At which order in the interaction does each density-matrix bound fail? Diphosphane (H₂PPH₂), (8e, 8o)

The model geometry is C2h, with these bond lengths in Å: P1–P2 2.25; P1–H1, P1–H2, P2–H3, P2–H4 1.43. Angle: H1–P1–P2 93°. Dihedrals: H2–P1–P2–H3 −88°, H1–P1–P2–H3 180°. H is the Coulomb Hamiltonian of 8 electrons in the 8 active orbitals of a ¹Ag CASSCF/cc-pVDZ solution, with 13 inner orbitals (6 ag, 1 bg, 1 au, 5 bu) kept full. The orbitals listed are the canonical Hartree–Fock orbitals of this H. This finite model is defined by its integrals in double precision, and its lower bounds say nothing about the continuum.

Orbitals (C2h labels; main atomic weights):
1 (bu): mixed; P 3p 50%, H 1s 41%
2 (au): mixed; P 3p 51%, H 1s 47%
3 (ag): mixed; P 3p 50%, H 1s 47%
4 (bg): σ(P–H); H 1s 59%, P 3p 40%
5 (au): mixed; H 1s 52%, P 3p 46%
6 (bg): mixed; P 3p 55%, H 1s 40%
7 (bu): σ*(P–P, P–H); H 1s 54%, P 3p 29%
8 (ag): σ*(P–H); H 1s 45%, P 3p 37%

The determinant Φ with occupations |22220000⟩ lies at −683.7920 hartree. E is H's lowest singlet eigenvalue, in millihartree (mEh) from there, and −E will be called the correlation energy. Now let F be Φ's Fock operator and H(λ) = F + λ(H − F), with integrals again in double precision. E(λ) is its lowest singlet eigenvalue minus ⟨Φ|H(λ)|Φ⟩. How do the lower bounds on E(λ)/λ² depend on λ?

Energy bounds are rounded outwards (lower ones down, upper ones up). The gaps and percentages that follow come from the printed numbers, and are rounded up where marked ≤.

⟨H⟩ is linear in the one- and two-electron density matrices (the moments), so its minimum under conditions that every state obeys is a lower bound, here certified in interval arithmetic. The minimizing moments are called the optimum. With annihilators a, occupations n = a†a and their total N, ⟨B†B⟩ ≥ 0 for any linear combination B of monomials aa (D), a†a† (Q) or a†a (G). For aaa (T1) or a†aa (T2), the three-electron terms cancel in ⟨B†B + BB†⟩ ≥ 0. The moments are spin-invariant, and obey the sum rules ⟨X(N − 8)⟩ = ⟨XS_z⟩ = 0 for X = 1 or a†a.

The orbital energies are −631, −546, −524, −491, 400, 491, 526, 563 mEh. As λ → 0, E/λ² tends to the MP2 energy. In it, moving electrons i,j → a,b gives −c(x² + y² − xy)/Δ, with the repulsion integrals x = (i,a|j,b) and y = (i,b|j,a), the rise Δ in orbital energies, and c = 1, 2 or 4 orderings of the indices. The largest terms are:
2,4 → 5,6: (2,5|4,6) = 44 and (2,6|4,5) = 44, so −4×(44² + 44² − 44×44)/1928 = −4.0
1,3 → 7,8: (1,7|3,8) = 43 and (1,8|3,7) = 41, so −4×(43² + 41² − 43×41)/2244 = −3.1
3,4 → 5,7: (3,5|4,7) = 38 and (3,7|4,5) = 37, so −4×(38² + 37² − 38×37)/1941 = −2.9
2,4 → 7,8: (2,7|4,8) = −35 and (2,8|4,7) = −38, so −4×(35² + 38² − 35×38)/2126 = −2.5
2,3 → 5,8: (2,5|3,8) = −32 and (2,8|3,5) = −33, so −4×(32² + 33² − 32×33)/2033 = −2.1
3,4 → 6,8: (3,6|4,8) = −30 and (3,8|4,6) = −34, so −4×(30² + 34² − 30×34)/2069 = −2.0
1,4 → 6,7: (1,6|4,7) = −31 and (1,7|4,6) = −34, so −4×(31² + 34² − 31×34)/2139 = −2.0
From unrounded integrals, all terms add up to −39.42 (uncertified).

Bounds on E/λ², from above by the numerically exact full-CI state Ψ, with each gap as a share of that correlation energy. Pauli caps each spin orbital at one electron, and – was not solved.
λ | weight of Φ | upper | D+Pauli | DQ | DG | DQG | DQG+T1 | DQG+T1+T2
1/32 | 0.99998 | −39.8745 | −87515 (219376%) | −113.0 (183%) | −41.829 (4.9%) | −41.481 (4.0%) | −40.0489 (0.44%) | –
1/16 | 0.99992 | −40.3347 | −43813 (108524%) | −112.4 (179%) | −42.318 (4.9%) | −41.962 (4.0%) | −40.5036 (0.42%) | –
1/8 | 0.9997 | −41.2869 | −21959 (53086%) | −111.6 (170%) | −43.34 (5.0%) | −42.959 (4.0%) | −41.4449 (0.38%) | −41.2870 (≤ 0.00025%)
1/4 | 0.9986 | −43.3297 | −11029 (25354%) | −110.7 (155%) | −45.51 (5.0%) | −45.097 (4.1%) | −43.4707 (0.33%) | −43.3300 (0.00069%)
1/2 | 0.9929 | −48.0685 | −5564 (11475%) | −112.0 (133%) | −50.56 (5.2%) | −50.059 (4.1%) | −48.2035 (0.28%) | −48.0697 (0.0025%)
1 | 0.955 | −61.3137 | −2839 (4530%) | −228.8 (273%) | −64.69 (5.5%) | −63.91 (4.2%) | −61.531 (0.35%) | −61.3218 (0.013%)
2 | 0.466 | −124.671 | −1522 (1121%) | −1158 (829%) | −132.54 (6.3%) | −131.04 (5.1%) | −126.373 (1.4%) | −124.908 (0.19%)
−1/2 | 0.9966 | −33.3820 | −7654 (22829%) | −174.7 (423%) | −34.953 (4.7%) | −34.697 (3.9%) | −33.666 (0.85%) | −33.3828 (0.0024%)
−1 | 0.990 | −28.9343 | −4011 (13762%) | −1119 (3767%) | −30.337 (4.8%) | −30.114 (4.1%) | −29.433 (1.7%) | −28.9379 (0.012%)
seconds at λ = 1 | – | – | 0.04 | 0.04 | 0.07 | 0.1 | 0.3 | 1.6

If a gap in E goes as λᵖ, then doubling λ multiplies the gap in E/λ² by 2ᵖ⁻².
conditions | λ | p
D+Pauli | 1/32 to 1/16 | 2 + log₂(43772.6653/87475.1255) = 1.0
DQ | 1/32 to 1/16 | 2 + log₂(72.0653/73.1255) = 2.0
DG | 1/32 to 1/16 | 2 + log₂(1.9833/1.9545) = 2.0
DQG | 1/32 to 1/16 | 2 + log₂(1.6273/1.6065) = 2.0
DQG+T1 | 1/32 to 1/16 | 2 + log₂(0.1689/0.1744) = 2.0
To judge by these couplings: D+Pauli fails already at first order; DQ, DG, DQG and DQG+T1 get the second-order (MP2) term wrong; DQG+T1+T2 is too tight to measure.

An eigenvalue is the least value of a condition's mean square over B with coefficients of norm 1. These are uncertified, like the moments below (– if above −10⁻⁵).
λ | 1/8 | 1/4 | 1/2 | 1 | 2 | −1/2 | −1
G at the DQ optimum | −0.0020 | −0.0091 | −0.053 | −3.0 | −3.0 | −0.073 | −3.0
T1 at the DQG optimum | −0.00004 | −0.00019 | −0.00089 | −0.0050 | −0.065 | −0.00045 | −0.0013
T2 at the DQG optimum | −0.00009 | −0.00037 | −0.0017 | −0.0091 | −0.11 | −0.0011 | −0.0034

At λ = 1/4, the DQ optimum violates G, for example on orbitals 7 [σ*(P–P, P–H)] and 8 [σ*(P–H)]. For B = a†₇↑a₈↑, B†B = (1−n₇↑)n₈↑ = n₈↑ − n₇↑n₈↑ has the mean 0.0003 in Ψ, but −0.0005 in that optimum.

At λ = 1/4, the DQG optimum violates T1, for example on orbitals 1, 2, 3, 6 [mixed] and 8 [σ*(P–H)]. Take B₁ = a₆↓a₃↑a₂↑ and B₂ = a₈↓a₃↑a₁↑ (braces are anticommutators).
rounded mean of | Ψ | DQG
{B₁†, B₁} = n₂↑n₃↑n₆↓ + (1−n₂↑)(1−n₃↑)(1−n₆↓) = 1 − n₂↑ − n₃↑ − n₆↓ + n₂↑n₃↑ + n₂↑n₆↓ + n₃↑n₆↓ | 0.000167 | 0.000129
{B₂†, B₂} = n₁↑n₃↑n₈↓ + (1−n₁↑)(1−n₃↑)(1−n₈↓) | 0.000156 | 0.000022
{B₁†, B₂} = [n₃↑ + (1−n₃↑)]a†₂↑a†₆↓a₈↓a₁↑ = a†₂↑a†₆↓a₈↓a₁↑ | −0.000063 | −0.000077
In the last column the cross term's size exceeds the Cauchy–Schwarz limit √(0.000129×0.000022) = 0.000053. For B = B₁ + 2B₂, ⟨B†B + BB†⟩ = 0.000129 + 4×0.000022 − 4×0.000077 = −0.000091, against 0.000539 in Ψ.

At λ = 1/4, the DQG optimum violates T2, for example on orbitals 1, 2, 6 [mixed] and 8 [σ*(P–H)]. Take B₁ = a†₆↓a₈↑a₂↓ and B₂ = a†₈↓a₈↑a₁↓.
rounded mean of | Ψ | DQG
{B₁†, B₁} = n₂↓(1−n₆↓)n₈↑ + (1−n₂↓)n₆↓(1−n₈↑) = n₆↓ − n₂↓n₆↓ + n₂↓n₈↑ − n₆↓n₈↑ | 0.000301 | 0.000330
{B₂†, B₂} = n₁↓n₈↑(1−n₈↓) + (1−n₁↓)(1−n₈↑)n₈↓ | 0.000239 | 0.000015
{B₁†, B₂} = −[n₈↑ + (1−n₈↑)]a†₂↓a†₈↓a₆↓a₁↓ = −a†₂↓a†₈↓a₆↓a₁↓ | 0.000091 | 0.000115
In the last column the cross term's size exceeds the Cauchy–Schwarz limit √(0.000330×0.000015) = 0.000070. For B = B₁ − 2B₂, ⟨B†B + BB†⟩ = 0.000330 + 4×0.000015 − 4×0.000115 = −0.000070, against 0.000893 in Ψ.

At λ = 2, the DQ optimum violates G, for example on orbitals 2 [mixed] and 8 [σ*(P–H)]. For B = a†₂↑a₈↑, B†B = (1−n₂↑)n₈↑ = n₈↑ − n₂↑n₈↑ has the mean 0.048 in Ψ, but −0.962 in that optimum.

At λ = −1, the DG optimum violates Q, for example on orbitals 1, 3 [mixed], 7 [σ*(P–P, P–H)] and 8 [σ*(P–H)]. Take B₁ = a†₇↑a†₈↓, B₂ = a†₁↑a†₃↓ and B₃ = a†₁↓a†₃↑.
rounded mean of | Ψ | DG
B₁†B₁ = (1−n₇↑)(1−n₈↓) = 1 − n₇↑ − n₈↓ + n₇↑n₈↓ | 0.99575 | 0.99694
B₂†B₂ = (1−n₁↑)(1−n₃↓) = 1 − n₁↑ − n₃↓ + n₁↑n₃↓ | 0.00060 | 0.00061
B₃†B₃ = (1−n₁↓)(1−n₃↑) = 1 − n₁↓ − n₃↑ + n₁↓n₃↑ | 0.00060 | 0.00061
B₁†B₂ = a₈↓a₇↑a†₁↑a†₃↓ = a†₁↑a†₃↓a₈↓a₇↑ | 0.01418 | 0.01923
B₁†B₃ = a₈↓a₇↑a†₁↓a†₃↑ = a†₁↓a†₃↑a₈↓a₇↑ | −0.01357 | −0.01683
B₂†B₃ = a₃↓a₁↑a†₁↓a†₃↑ = a†₁↓a†₃↑a₃↓a₁↑ | −0.00059 | 0.00039
For B = B₁ − 19B₂ + 18B₃, the last column gives ⟨B†B⟩ = 0.99694 + 361×0.00061 + 324×0.00061 − 38×0.01923 − 36×0.01683 − 684×0.00039 = −0.18859, against 0.78295 in Ψ.

The DQ gap is 50 times the DG gap with repulsion (λ = 1), and 777 times it with attraction (λ = −1).